The spinless Salpeter equation for a particle of mass 1 in the soft-core Coulomb potential

In the continuum in three dimensions (ħ = c = 1), H = √(p² + 1) + V(r), with V = −1.2/√(r² + 0.25). Bound the lowest level E for ℓ = 0, 1 and 2. Gaps are relative to the binding energy below 1.

Bounds are rounded outwards (lower ones down, upper ones up). Gaps and other percentages come from the printed numbers.

Two local substitutes for the root give lower bounds. One is Herbst's inequality, which in the sector ℓ is |p| ≥ C/r with C = 2Γ(ℓ/2 + 1)²/Γ(ℓ/2 + ½)². It's applied after √(p² + 1) ≥ s|p| + √(1 − s²) for any s in [0, 1]. The other uses that the square root is operator monotone: for any φ(r), 1 + p² ≥ M = 1 + φ′ + (2ℓ + 2)φ/r − φ², so H ≥ V + √M if M ≥ 0. From above, the root lies below each tangent (1 + p² + μ²)/(2μ), which gives a Schrödinger operator, and Ritz's method can take it exactly in momentum space. All bounds are proved in interval arithmetic. Brackets show the gap to the best bound on the other side.

For ℓ = 0, where the binding energy is about 0.592 (uncertified):
- With C = 2/π and s = 0.76, V + 0.76C/r ≥ −0.7348, with its minimum at r ≈ 0.55, and the mass adds about 0.6499, so E ≥ −0.085 (83%).
- φ = 2.5r e^(−r) gives M = 1 + 7.5e^(−r) − 2.5r e^(−r) − 6.25r²e^(−2r) and E ≥ 0.306 (17%), tightest at r ≈ 1.4.
- φ = 0.5r e^(−r) + 0.916r/√(0.25 + r²) gives M = 1 + 2.748/√(0.25 + r²) − 0.839056r²/(0.25 + r²) − 0.916r²/(0.25 + r²)^(3/2) + 1.5e^(−r) − 0.5r e^(−r) − 0.916r²e^(−r)/√(0.25 + r²) − 0.25r²e^(−2r) and E ≥ 0.382 (4.3%), tightest at r ≈ 0.29 and 1.8.
- The best φ solves a Klein–Gordon problem: a validated node count shows 1 + p² ≥ max(0.393 − V, 0)², so E ≥ 0.393 (2.5%).
- The nonrelativistic tangent μ = 1 adds 1 to the level of p²/2 + V, at most −0.4844, so E ≤ 0.516 (21%).
- The tangent μ = 1.41 adds about 1.0596 to the level of p²/2.82 + V, at most −0.5996, so E ≤ 0.460 (11%).
- The radial function e^(−1.2r) has ⟨V⟩ ≈ −1.0694 and ⟨p²⟩ = 1.44, so Jensen's inequality would put its kinetic term below 1.5621. Its momentum density, ∝ p²/(p² + 1.44)⁴, gives about 1.4793, so E ≤ 0.410 (2.9%).
- Polynomials of 4, 6 and 8 terms times e^(−2r) give E ≤ 0.40820, 0.40773 and 0.40771 (1.2 s).
So 0.393 ≤ E ≤ 0.40771, a gap of 2.5%. The last Ritz step gained 0.14% of that.

For ℓ = 1, where the binding energy is about 0.202 (uncertified):
- With C = π/2 and s = 0.68, V + 0.68C/r ≥ −0.049, with its minimum at r ≈ 1.8, and the mass adds about 0.7332, so E ≥ 0.684 (57%).
- φ = 9/(10 + r) gives M = 1 + 36/(r(10 + r)) − 90/(10 + r)² and E ≥ 0.784 (7.1%), tightest at r ≈ 2.8.
- φ = 24.6/(10 + r) − 1.587e^(−0.1r) gives M = 1 − 6.348e^(−0.1r)/r + 0.1587e^(−0.1r) − 2.518569e^(−0.2r) + 98.4/(r(10 + r)) + 78.0804e^(−0.1r)/(10 + r) − 629.76/(10 + r)² and E ≥ 0.7945 (1.9%), tightest at r ≈ 3.2.
- The best φ gives E ≥ 0.7964 (0.96%).
- The nonrelativistic tangent μ = 1 adds 1 to the level of p²/2 + V, at most −0.17199, so E ≤ 0.8281 (16%).
- The tangent μ = 1.2 adds about 1.01667 to the level of p²/2.4 + V, at most −0.20319, so E ≤ 0.8135 (8.5%).
- The radial function r e^(−0.75r) has ⟨V⟩ ≈ −0.43353 and ⟨p²⟩ = 0.5625, so Jensen's inequality would put its kinetic term below 1.25000. Its momentum density, ∝ p⁴/(p² + 0.5625)⁶, gives about 1.23312, so E ≤ 0.7996 (1.6%).
- Polynomials of 4, 6 and 8 terms times r e^(−1.2r) give E ≤ 0.798881, 0.798351 and 0.798336 (1.4 s).
So 0.7964 ≤ E ≤ 0.798336, a gap of 0.96%. The last Ritz step gained 0.77% of that.

For ℓ = 2, where the binding energy is about 0.0854 (uncertified):
- With C = 8/π and s = 0.47, V + 0.47C/r ≥ −0.00018, with its minimum at r ≈ 12, and the mass adds about 0.88267, so E ≥ 0.8824 (38%).
- φ = 12/(20 + r) gives M = 1 + 72/(r(20 + r)) − 156/(20 + r)² and E ≥ 0.9092 (6.4%), tightest at r ≈ 7.1.
- φ = 30/(20 + r) − 0.93e^(−0.05r) gives M = 1 − 5.58e^(−0.05r)/r + 0.0465e^(−0.05r) − 0.8649e^(−0.1r) + 180/(r(20 + r)) + 55.8e^(−0.05r)/(20 + r) − 930/(20 + r)² and E ≥ 0.9124 (2.7%), tightest at r ≈ 0.96 and 8.2.
- The best φ gives E ≥ 0.91453 (0.16%).
- The nonrelativistic tangent μ = 1 adds 1 to the level of p²/2 + V, at most −0.079384, so E ≤ 0.92062 (7.1%).
- The tangent μ = 1.088 adds about 1.003559 to the level of p²/2.176 + V, at most −0.086252, so E ≤ 0.91731 (3.3%).
- The radial function r² e^(−0.45r) has ⟨V⟩ ≈ −0.179109 and ⟨p²⟩ = 0.2025, so Jensen's inequality would put its kinetic term below 1.096586. Its momentum density, ∝ p⁶/(p² + 0.2025)⁸, gives about 1.094020, so E ≤ 0.91492 (0.46%).
- Polynomials of 4, 6 and 8 terms times r² e^(−0.6r) give E ≤ 0.9146953, 0.9146660 and 0.9146650 (1.4 s).
So 0.91453 ≤ E ≤ 0.9146650, a gap of 0.16%. The last Ritz step gained 0.74% of that.

The step from ℓ = 0 to ℓ = 1 is therefore between 0.388 and 0.406.